The saturation field of the Hubbard model on the simple hexagonal lattice

Spin-½ electrons move on an infinite three-dimensional lattice. The bond vectors, in the lattice basis, are of two types:
  α: (1,0,0), (0,1,0), (1,1,0), with t = 1
  β (between layers): (0,0,1), with t = 0.25
Each site has eight bonds.

  H = −Σ_bonds t T_ij + Σ_sites U d_i,

with T_ij = Σ_σ (c†_iσ c_jσ + h.c.), n_i = n_i↑ + n_i↓ and d_i = n_i↑ n_i↓. Here U = 3. There is n = 1 electron per site. A field adds −ω times the total Sᶻ. What is the least ω = ω_c at which the state with all spins up is a ground state?

Bounds are rounded outwards (lower ones down, upper ones up), and Lanczos's values of Δ up; a tiny safety margin can shift even round values. Percentages come from the printed bounds.

A lower bound on ω_c. The polarized state cannot hop, and is an eigenstate of H with energy 0 per site. If one flipped spin changes H by Δ, a dilute gas of them wins for ω < −Δ. Apply S⁻_i, summed over the cells R with phase exp(ik·R) at k = (0, π, π). Lanczos's recursion from this state has the diagonal elements 0, 3, 3, 3, 3 and squared couplings 16.5, 939/44, ≈18.128, ≈21.175. Numbers marked ≈ are rounded from exact fractions, which the later steps use. Two vectors give Δ = 1.5 − √(2.25 + 16.5) ≤ −2.8301, and further ones −4.0710, −4.6283 and −4.9789.
A larger basis has every configuration, up to translation, that H reaches in a few steps from a flip within one site. With 91 of them, the lowest Δ is about 0.000 at k = (0, 0, 0), −0.082 at (0, 0, π/2), −0.162 at (0, 0, π), −4.578 at (0, π, 0), −4.763 at (0, π, π/2), −4.916 at (0, π, π), −5.655 at (2π/3, 2π/3, 2π/3) and −5.727 at (2π/3, 2π/3, π). At k = (2π/3, 2π/3, π), the best of 216 values scanned, the proved bounds are:
steps | configurations | ω_c is at least
1 | 9 | 3.7212
2 | 35 | 5.0735
3 | 91 | 5.7265
4 | 189 | 6.1097
6 | 559 | 6.5054
7 | 855 | 6.6124
The flip can also fall apart. A hole at k = (2π/3, 2π/3, π) changes H by at most −3.4999, and a distant down electron at k = (0, 0, 0) by at most −3.5000, so ω_c ≥ 6.9999, which is better.

An upper bound. Spread the terms of one cell of H − ωSᶻ − μ Σ n_i over equivalent places in a cluster operator h, or in several (I, II, …). The whole is then a positive sum of symmetric copies of these, so if all spins up is lowest in each, it is an exact ground state. The table has the least ω for which this was proved, with each type of term's total shared equally and with the shares optimized. In equal sharing, each of several clusters counts once for every symmetric copy that it has per cell. Sites are named by position, so 100 is the site at (1,0,0).
row | sites | bonds | equal weights | optimized | excess over 6.9999 | seconds
(a) | 000 010; 000 001 | 1α; 1β | 14.571 | 11.587 | 66% | 0.1
(b) | 000 001 010 | 1α 1β | 16.616 | 11.160 | 59% | 0.1
(c) | 000 001 010 110 | 3α 1β | 10.302 | 7.932 | 13% | 0.1
(d) | 000 001 010 100 110 | 5α 1β | 10.317 | 7.751 | 11% | 0.3
(e) | 001 010 011 021 111 121 | 7α 1β | 9.602 | 7.640 | 9.1% | 0.5
(f) | 001 011 101 110 111 121 211 | 9α 1β | 9.831 | 7.560 | 8.0% | 2

Row (a), with sites numbered from 1 as listed, has bonds α 12 in I and β 12 in II. At ω = 11.59 and μ = 0.763, take
  h on I = −3 T_12 + 2.77(d_1 + d_2)/2 − 0.697(n_1 + n_2)/2 − 10.698(Sᶻ_1 + Sᶻ_2)/2.
  h on II = −0.25 T_12 + 0.23(d_1 + d_2)/2 − 0.066(n_1 + n_2)/2 − 0.892(Sᶻ_1 + Sᶻ_2)/2.
All spins up has −6.046 and −0.512. With Sᶻ lower by ½, 1, 3/2, … the lowest levels exceed that by about 0.02, 0.002, 5.37, 10.70 on I; 0.006, 0.0002, 0.45, 0.89 on II. So ω_c ≤ 11.59. The table's 11.587 has a separate certificate, not shown, with less rounded coefficients.

Row (b) has bonds α 13, β 12. At ω = 11.17 and μ = 1.5, take
  h = −3 T_13 − 0.25 T_12 + 1.916 d_1 − 0.189 d_2 + 1.273 d_3 − 0.958 n_1 + 0.094 n_2 − 0.636 n_3 − 5.583 Sᶻ_1 − 0.318 Sᶻ_2 − 5.269 Sᶻ_3.
All spins up has −7.085. The levels exceed that by about 0.001, 0.003, 0.18, 0.47, 6.25, 11.17. So ω_c ≤ 11.17. The table's 11.160 has a separate certificate.

Row (d) has bonds α 13 14 15 35 45, β 12. At ω = 7.76 and μ = 0.302, take
  h = −1.004(T_13 + T_14)/2 − 0.998 T_15 − 0.998(T_35 + T_45)/2 − 0.25 T_12 + 1.255 d_1 + 0.049 d_2 + 0.819(d_3 + d_4)/2 + 0.877 d_5 − 0.192 n_1 − 0.079 n_2 − 0.034(n_3 + n_4)/2 + 0.003 n_5 − 2.703 Sᶻ_1 − 0.358 Sᶻ_2 − 2.309(Sᶻ_3 + Sᶻ_4)/2 − 2.39 Sᶻ_5.
All spins up has −4.182. The levels exceed that by about 0.0009, 0.001, 0.003, 0.15, 0.50, 1.01, 1.60, 3.19, 5.57, 7.76. So ω_c ≤ 7.76. The table's 7.751 has a separate certificate.

Row (e) has bonds α 13 15 34 35 36 46 56, β 23. At ω = 7.65 and μ = 0.265, take
  h = −0.634(T_13 + T_34)/2 − 0.625(T_15 + T_46)/2 − 1.369(T_35 + T_36)/2 − 0.372 T_56 − 0.25 T_23 + 0.448(d_1 + d_4)/2 + 0.056 d_2 + 1.259 d_3 + 1.237(d_5 + d_6)/2 + 0.002(n_1 + n_4)/2 − 0.072 n_2 − 0.174 n_3 − 0.021(n_5 + n_6)/2 − 1.44(Sᶻ_1 + Sᶻ_4)/2 − 0.374 Sᶻ_2 − 2.661 Sᶻ_3 − 3.175(Sᶻ_5 + Sᶻ_6)/2.
All spins up has −4.09. The levels exceed that by about 0.002, 0.002, 0.004, 0.17, 0.37, 0.71, 1.05, 1.62, 2.30, 3.67, 5.78, 7.65. So ω_c ≤ 7.65. The table's 7.640 has a separate certificate.

Row (f) is best, and equal weights reach only 9.602. Result: 6.9999 ≤ ω_c ≤ 7.56. So no larger complex can lie more than 0.5601 per flip below the best of the trial states. The upper bound comes from row (f), by a separate certificate that is not shown.